A moment bootstrap for the Hubbard model on the honeycomb lattice at n = 1

Spin-½ electrons move on an infinite two-dimensional lattice with sites A and B in each cell. Each cell's bonds, with the far end's cell offset in brackets, are A–B, B–A(1,0), B–A(0,1). Each site has three bonds.

  H = −Σ_bonds t T_ij + Σ_sites (U/2) q_i²,

with T_ij = Σ_σ (c†_iσ c_jσ + h.c.) and q_i = n_i − 1. Here t = 1 and U = 2. There is n = 1 electron per site, and e is the ground-state energy per site. Which families of operators raise the lower bound on e most?

Bounds on e are rounded outwards (lower ones down, upper ones up). Gaps and percentages come from the rounded bounds.

For any operators O_a, the matrix ⟨O_a† O_b⟩ is positive semidefinite. The expectation values (moments) of a ground state averaged over the symmetries of H, particle–hole included, obey this. So the least energy of all symmetric moments that do, and that have the given density, is a lower bound, which a sum of squares certifies. Sites are named by position, so B10 is site B of cell (1,0). The equation of motion
  [c↑(A11), H] = −[c↑(B01) + c↑(B10) + c↑(B11)] + 2(n↓(A11) − ½) c↑(A11)
suggests which O to try.

Positive density matrices on single bonds, kept throughout, give e ≥ −2.5414. At that optimum the amplitudes g = ⟨c†_i↑ c_j↑⟩ around a site have Σg² = 3 × 0.4932² ≈ 0.730, above Pauli's limit ⟨n↑⟩(1 − ⟨n↑⟩) = 0.500 × 0.500 ≈ 0.250. Operators are taken from windows: those of radius 0 to 3, counted in bonds, around the sites A00 B00 A01 hold 3, 8, 17 and 28 sites. Taking as O every c_i and c†_i in the largest window gives −1.5125. That optimum has Σg² = 3 × 0.2647² ≈ 0.210. The site is empty, spin up, spin down or doubly occupied with probabilities 0.038, 0.462, 0.462 and 0.038, for which Cauchy–Schwarz allows 0.462(√0.038 + √0.038)² ≈ 0.070, so no state has these moments. Adding b_iσ = (2n_i,−σ − 1)c_iσ gives −1.1784. With windows of radius 0, 1, 2 and 3 this bound is −1.6795, −1.2202, −1.1893 and −1.1784.

Upper bounds come from trial states. Uncorrelated sites, filled at random so as to minimize just the on-site terms, have energy 0. A Hartree–Fock state with no appreciable local spins and about equal densities on all sites gives e ≤ −1.0744. Separate strips holding 11/12 of the bonds, in matrix-product states of bond dimension 50, give e ≤ −0.9159. A gap is the distance from a lower bound to −1.0744, relative to the energy 1.0744 gained over the uncorrelated sites.

Each round now tries every remaining family and keeps the best. One-site operators fill the window of radius 3, and the others that of radius 2, which has 19 bonds. Here a pair i, j is a bond; l is two bonds from i; S is the spin. Adjoints and all spin components are included. The 4-site ρ is the density matrix of the sites A00 B00 A01 A10. A ground state also has ⟨[H, O]⟩ = 0, which is tried for number-conserving O of low degree whose equation needs no new moments. Trials above a size limit were skipped. Each entry is the rise of the rounded lower bound, in percent of the distance 0.1040 from −1.1784 to the upper bound, and 0 stands for anything under 0.05.
family | new moments at first | round 1 | round 2 | round 3 | round 4 | round 5 | round 6
{n_i, n_i², S_i, c†_i c_j} | 125 | 0 | 0 | 0.1 | 0.1 | 0.4 | 0.4
{c_i c_i, c_i c_j} | 45 | 0 | 0 | 0 | 0 | 0 | 0
q_i c_j | 62 | 8.3 | 0.7 | 1.0 | 0.3 | 0.3 | not tried
S_i c_j | 84 | 19.3 | kept | kept | kept | kept | kept
c†_i c_j c_j | 62 | 2.2 | 0.1 | 0.3 | 0.1 | 0.5 | kept
S_i S_j | 41 | 0 | 0 | 0 | 0 | 0 | 0
S_i b_j | 84 | 9.0 | 3.4 | 5.4 | kept | kept | kept
q_i b_j | 62 | 4.8 | 0.5 | 0.8 | 0 | 0 | not tried
S_i c_l | 186 | 6.3 | 4.1 | kept | kept | kept | kept
4-site ρ | 105 | 3.7 | 0.3 | 0.6 | 0.3 | kept | kept
⟨[H, O]⟩ = 0 | 0 | 0 | 0.1 | 0.1 | 0 | 0 | 0.1
Most of what q_i c_j offered in round 1 is also supplied by S_i c_j.

In the ladder each row adds to those above it. The last columns are some uncertified means at one optimum. Sums and limits use their unrounded values.
added | moments | largest matrix | seconds for this solve alone | lower bound | gap | q_i² | T_ij | S_i·S_j | Σg² | its Cauchy–Schwarz limit
bonds only | 7 | 4 | <0.1 | −2.5414 | 137% | 0.418 | 1.973 | −0.437 | 0.730 | 0.243
c_i | 16 | 28 | <0.1 | −1.5125 | 41% | 0.076 | 1.059 | −0.693 | 0.210 | 0.070
b_i | 37 | 56 | <0.1 | −1.1784 | 9.7% | 0.328 | 1.004 | −0.333 | 0.189 | 0.220
S_i c_j | 121 | 94 | 0.2 | −1.1583 | 7.8% | 0.366 | 1.016 | −0.163 | 0.194 | 0.232
S_i c_l | 414 | 156 | 1 | −1.1540 | 7.4% | 0.372 | 1.017 | −0.153 | 0.194 | 0.234
S_i b_j | 676 | 194 | 3 | −1.1484 | 6.9% | 0.381 | 1.019 | −0.155 | 0.195 | 0.236
4-site ρ | 768 | 194 | 4 | −1.1481 | 6.9% | 0.381 | 1.019 | −0.154 | 0.195 | 0.236
c†_i c_j c_j | 946 | 232 | 6 | −1.1476 | 6.8% | 0.382 | 1.020 | −0.153 | 0.195 | 0.236
{n_i, n_i², S_i, c†_i c_j} | 1060 | 232 | 7 | −1.1472 | 6.8% | 0.383 | 1.020 | −0.152 | 0.195 | 0.236
all the others at once | 1639 | 308 | 14 | −1.1467 | 6.7% | 0.384 | 1.020 | −0.152 | 0.195 | 0.237
A spin with three neighbours has Σ_j S_i·S_j ≥ −1.25. In the row 'b_i', a site holds a spin with probability 0.672, which allows −0.840, yet the sum is −0.999. The later rows respect this to 0.01.

From the bound −1.1472 after round 6, leaving out c_i costs 0.0679; b_i costs 0.0198; S_i c_l costs 0.0063; S_i c_j costs 0.0038; S_i b_j costs 0.0030; 4-site ρ costs 0.0010; c†_i c_j c_j costs 0.0005; {n_i, n_i², S_i, c†_i c_j} costs 0.0004.

The gap 0.0723 of the best bound splits among the terms of H by the difference of their uncertified means:
term | coefficient per site | mean in the bound | in the best trial state | part of the gap
q_i² | 1 | 0.3840 | 0.5000 | 0.116
T_ij | −1.5 | 1.0205 | 1.0497 | −0.044

Result: −1.1467 ≤ e ≤ −1.0744, a gap of 6.7%.